Rotating before bounding: the transverse-field Ising model on a star with four arms

Each site has a spin ½ with Pauli matrices X, Y, Z, and a string is a product of these. Enclose the lowest eigenvalue E₀ of
  (a) H = 2Z₁Z₂ + 2Z₁Z₃ + 2Z₁Z₄ + 2Z₁Z₅ − X₁ − X₂ − X₃ − X₄ − X₅
  (b) H = −2Z₁Z₂ − 2Z₁Z₃ − 2Z₁Z₄ − 2Z₁Z₅ − 5X₁ − 2X₂ − 2X₃ − 2X₄ − 2X₅
  (c) H = −Z₁Z₂ − Z₁Z₃ − Z₁Z₄ − Z₁Z₅ − X₁ − X₂ − X₃ − X₄ − X₅

Bounds, including intermediate ones, are rounded outwards (lower ones down, upper ones up). Percentages come from the rounded numbers as printed.

(a) A sum Σ aP of mutually anticommuting strings squares to Σ a², so it is at least −√(Σ a²). Splitting the terms into such groups,
  −X₂ + 2Z₁Z₂ ≥ −√(1 + 4) = −√5
  −X₃ + 2Z₁Z₃ ≥ −√(1 + 4) = −√5
  −X₄ + 2Z₁Z₄ ≥ −√(1 + 4) = −√5
  −X₅ + 2Z₁Z₅ ≥ −√(1 + 4) = −√5
  −X₁ ≥ −1
and E₀ ≥ −1 − 4√5 ≥ −9.9443.

A unitary U = exp(iθG/2) keeps the spectrum but changes this bound, so G and θ can be chosen to improve it. A string P that anticommutes with G becomes U†PU = cP + i·sPG, where c = cos θ and s = sin θ. G = Z₁Y₂ with c = 0.96, s = 0.28 sends
  2Z₁Z₂ → 1.92Z₁Z₂ + 0.56X₂, −X₁ → −0.96X₁ − 0.28Y₁Y₂, −X₂ → −0.96X₂ + 0.28Z₁Z₂
and gives H′ = 2.2Z₁Z₂ − 0.4X₂ + 2Z₁Z₃ + 2Z₁Z₄ + 2Z₁Z₅ − 0.96X₁ − 0.28Y₁Y₂ − X₃ − X₄ − X₅.

Grouping again,
  −0.96X₁ + 2.2Z₁Z₂ ≥ −2.401
  −0.4X₂ − 0.28Y₁Y₂ ≥ −0.489
  −X₃ + 2Z₁Z₃ ≥ −2.237
  −X₄ + 2Z₁Z₄ ≥ −2.237
  −X₅ + 2Z₁Z₅ ≥ −2.237
so E₀ ≥ −9.601.

For an upper bound, use the original H and take these blocks side by side (unnormalized, with Z = 1 on ↑):
  |↑↑⟩ + 4|↑↓⟩ on sites 1 and 5, with ⟨X₁⟩ = 0, ⟨Z₁⟩ = 1, ⟨X₅⟩ = 8/17, ⟨Z₁Z₅⟩ = −15/17
  |↑⟩ + 4|↓⟩ on site 2, with ⟨X₂⟩ = 8/17, ⟨Z₂⟩ = −15/17
  |↑⟩ + 4|↓⟩ on site 3, with ⟨X₃⟩ = 8/17, ⟨Z₃⟩ = −15/17
  |↑⟩ + 4|↓⟩ on site 4, with ⟨X₄⟩ = 8/17, ⟨Z₄⟩ = −15/17
A term's mean is the product of its parts' means in the blocks. This gives ⟨H⟩ = 2·(−15/17) + 2·(−15/17) + 2·(−15/17) + 2·(−15/17) − 8/17 − 8/17 − 8/17 − 8/17 = −152/17 ≤ −8.9411.

Hence −9.601 ≤ E₀ ≤ −8.9411, a gap of 7.4% of the trial energy's depth below the spectrum's mean (at 0). Numerically (uncertified) E₀ ≈ −9.0606, so the lower bound has 82% of the slack.

(b) Grouping the terms,
  −5X₁ − 2Z₁Z₂ ≥ −√(25 + 4) = −√29
  −2X₃ − 2Z₁Z₃ ≥ −√(4 + 4) = −2√2
  −2X₄ − 2Z₁Z₄ ≥ −√(4 + 4) = −2√2
  −2X₅ − 2Z₁Z₅ ≥ −√(4 + 4) = −2√2
  −2X₂ ≥ −2
and E₀ ≥ −2 − 6√2 − √29 ≥ −15.8705.

G = Y₁Z₂ with c = 0.96, s = 0.28 sends
  −2Z₁Z₂ → −1.92Z₁Z₂ − 0.56X₁, −2Z₁Z₃ → −1.92Z₁Z₃ − 0.56X₁Z₂Z₃, −2Z₁Z₄ → −1.92Z₁Z₄ − 0.56X₁Z₂Z₄, −2Z₁Z₅ → −1.92Z₁Z₅ − 0.56X₁Z₂Z₅, −5X₁ → −4.8X₁ + 1.4Z₁Z₂, −2X₂ → −1.92X₂ − 0.56Y₁Y₂
and gives H′ = −0.52Z₁Z₂ − 5.36X₁ − 1.92Z₁Z₃ − 0.56X₁Z₂Z₃ − 1.92Z₁Z₄ − 0.56X₁Z₂Z₄ − 1.92Z₁Z₅ − 0.56X₁Z₂Z₅ − 1.92X₂ − 0.56Y₁Y₂ − 2X₃ − 2X₄ − 2X₅.

Grouping again,
  −5.36X₁ − 0.56Y₁Y₂ − 1.92Z₁Z₃ ≥ −5.721
  −1.92X₂ − 0.52Z₁Z₂ ≥ −1.99
  −2X₃ − 0.56X₁Z₂Z₃ ≥ −2.077
  −2X₄ − 1.92Z₁Z₄ − 0.56X₁Z₂Z₄ ≥ −2.829
  −2X₅ − 1.92Z₁Z₅ − 0.56X₁Z₂Z₅ ≥ −2.829
so E₀ ≥ −15.446.

For an upper bound, use the original H and start from the state with X₁ = X₂ = X₃ = X₄ = X₅ = 1. Apply U in turn for
  G = Y₁Z₂, c₁ = 24/25, s₁ = 7/25
  G = Z₁Y₅, c₂ = 24/25, s₂ = 7/25
  G = Z₁Y₃, c₃ = 24/25, s₃ = 7/25
  G = Z₁Y₄, c₄ = 24/25, s₄ = 7/25
Only products of the fixed strings have nonzero means in the starting state, so ⟨Z₁Z₂⟩ = s₁ = 7/25, ⟨Z₁Z₃⟩ = s₃ = 7/25, ⟨Z₁Z₄⟩ = s₄ = 7/25, ⟨Z₁Z₅⟩ = s₂ = 7/25, ⟨X₁⟩ = c₁c₂c₃c₄ = 331776/390625, ⟨X₂⟩ = c₁ = 24/25, ⟨X₃⟩ = c₃ = 24/25, ⟨X₄⟩ = c₄ = 24/25, ⟨X₅⟩ = c₂ = 24/25. This gives ⟨H⟩ = −2·(7/25) − 2·(7/25) − 2·(7/25) − 2·(7/25) − 5·(331776/390625) − 2·(24/25) − 2·(24/25) − 2·(24/25) − 2·(24/25) ≤ −14.1667.

Hence −15.446 ≤ E₀ ≤ −14.1667, a gap of 9.0% of the trial energy's depth below the spectrum's mean (at 0). Numerically E₀ ≈ −14.2931, so the lower bound has 90% of the slack.

(c) Grouping the terms,
  −X₂ − Z₁Z₂ ≥ −√(1 + 1) = −√2
  −X₃ − Z₁Z₃ ≥ −√(1 + 1) = −√2
  −X₄ − Z₁Z₄ ≥ −√(1 + 1) = −√2
  −X₅ − Z₁Z₅ ≥ −√(1 + 1) = −√2
  −X₁ ≥ −1
and E₀ ≥ −1 − 4√2 ≥ −6.6569.

G = Y₁Z₂ with c = 0.6, s = 0.8 sends
  −Z₁Z₂ → −0.6Z₁Z₂ − 0.8X₁, −Z₁Z₃ → −0.6Z₁Z₃ − 0.8X₁Z₂Z₃, −Z₁Z₄ → −0.6Z₁Z₄ − 0.8X₁Z₂Z₄, −Z₁Z₅ → −0.6Z₁Z₅ − 0.8X₁Z₂Z₅, −X₁ → −0.6X₁ + 0.8Z₁Z₂, −X₂ → −0.6X₂ − 0.8Y₁Y₂
and gives H′ = 0.2Z₁Z₂ − 1.4X₁ − 0.6Z₁Z₃ − 0.8X₁Z₂Z₃ − 0.6Z₁Z₄ − 0.8X₁Z₂Z₄ − 0.6Z₁Z₅ − 0.8X₁Z₂Z₅ − 0.6X₂ − 0.8Y₁Y₂ − X₃ − X₄ − X₅.

Grouping again,
  −1.4X₁ − 0.8Y₁Y₂ − 0.6Z₁Z₃ ≥ −1.721
  −0.6X₂ + 0.2Z₁Z₂ ≥ −0.633
  −X₃ − 0.8X₁Z₂Z₃ ≥ −1.281
  −X₄ − 0.6Z₁Z₄ − 0.8X₁Z₂Z₄ ≥ −1.415
  −X₅ − 0.6Z₁Z₅ − 0.8X₁Z₂Z₅ ≥ −1.415
so E₀ ≥ −6.465.

For an upper bound, use the original H and start from the state with X₁ = X₂ = X₃ = X₄ = X₅ = 1. Apply U in turn for
  G = Z₁Y₄, c₁ = 15/17, s₁ = 8/17
  G = Z₁Y₅, c₂ = 15/17, s₂ = 8/17
  G = Z₁Y₃, c₃ = 15/17, s₃ = 8/17
  G = Z₁Y₂, c₄ = 15/17, s₄ = 8/17
Then ⟨Z₁Z₂⟩ = s₄ = 8/17, ⟨Z₁Z₃⟩ = s₃ = 8/17, ⟨Z₁Z₄⟩ = s₁ = 8/17, ⟨Z₁Z₅⟩ = s₂ = 8/17, ⟨X₁⟩ = c₁c₂c₃c₄ = 50625/83521, ⟨X₂⟩ = c₄ = 15/17, ⟨X₃⟩ = c₃ = 15/17, ⟨X₄⟩ = c₁ = 15/17, ⟨X₅⟩ = c₂ = 15/17. This gives ⟨H⟩ = −8/17 − 8/17 − 8/17 − 8/17 − 50625/83521 − 15/17 − 15/17 − 15/17 − 15/17 ≤ −6.0178.

Hence −6.465 ≤ E₀ ≤ −6.0178, a gap of 7.4% of the trial energy's depth below the spectrum's mean (at 0). Numerically E₀ ≈ −6.0783, so the lower bound has 86% of the slack.